Two electrons in LiH₄⁵⁺, with neighbouring nuclei 1.1 bohr apart

Nuclei of charges 3, 1, 1, 1 and 1 are fixed with the last four 1.1 bohr from the first, in tetrahedral directions. In atomic units and in the continuum, an electron has h = −∇²/2 − Σ Zₖ/rₖ. Bound the lowest level E of H = h₁ + h₂ + 1/r₁₂.

Final and intermediate bounds are rounded outwards (lower ones down, upper ones up). Gaps come from the printed bounds.

1. The united atom. Sharing the kinetic energy and the repulsion as 3/7, 1/7, 1/7, 1/7, 1/7 makes H an average of ions of charge 7. Their bare ground state has ⟨r₁₂⟩ = 5/16, so Bazley's projection gives E ≥ −49 + min(16/5, 147/8) = −45.8.

2. The two lowest levels e₁ and e₂ of h. With K = (κ² − ∇²)/2, each 1/rₖ is K/κ on e^(−κrₖ) and at most K/(2κ) on its K-orthogonal complement (Coulomb Sturmians). In K's inner product their normalized overlap is S = (1 + κd)e^(−κd) at distance d. So h's nth level is at least −κ²/2 if Σ Zₖ + λₙ ≤ 2κ, where λₙ is the nth largest eigenvalue of SₖₗZₗ.
At κ = 5.02, S is at most 0.0261 (d = 1.1) and 0.0013 (d = 1.1√(8/3)), and λ₁ is at most the largest row sum with the weights 1, 0.039, 0.039, 0.039, 0.039:
nucleus 1: 3 + 0.156·0.0261 ≤ 3.005
nuclei 2, 3, 4 and 5: 1 + (3·0.0261 + 0.117·0.0013)/0.039 ≤ 3.012
As 7 + 3.012 ≤ 2·5.02, e₁ ≥ −5.02²/2 ≥ −12.61.
At κ = 4.02, S, rounded up by less than 0.001, is 0.066 and 0.007, and by interlacing λ₂ is at most the largest absolute row sum after removing nucleus 1:
nuclei 2, 3, 4 and 5: 1 + 3·0.007 = 1.021
As 7 + 1.021 ≤ 2·4.02, e₂ ≥ −8.09. Without repulsion, E ≥ −2·12.61 = −25.22.

3. Projecting on the unknown orbital. With Δ = e₂ − e₁, the dipole sum rule limits each coordinate's variance in h's ground state to 1/(2Δ), so ⟨r₁₂⟩ ≤ √(3/Δ) for two electrons in it. Bazley's bound 2e₁ + min(√(Δ/3), Δ) rises with both levels, so their lower bounds may stand in.
E ≥ −2·12.61 + min(√(4.52/3), 4.52) ≥ −24.00.

4. A trial state. Put both electrons in e^(−s) at nucleus 1, with s = 2.8r. Its kinetic energy is (1/2)·2.8², its self-repulsion is (5/8)·2.8, and its potential is 2.8·v(s), with v = 1/s − (1/s + 1)e^(−2s).
Charge 3 at the centre: v = 1.
Charge 4 at distance 1.1: s = 3.08 and v ≥ 0.32187.
So E ≤ 2.8² − 5.6·(3 + 4·0.32187) + (5/8)·2.8 ≤ −14.41.

Result: −24.00 ≤ E ≤ −14.41. Relative to the trial state's total binding, 14.41, the gaps are 218% (united atom), 75.0% (no repulsion) and 66.6% (sum rule). A Gaussian basis gives e₁ ≈ −8.13 and e₂ ≈ −4.24 (uncertified), with which step 3 would give −15.12.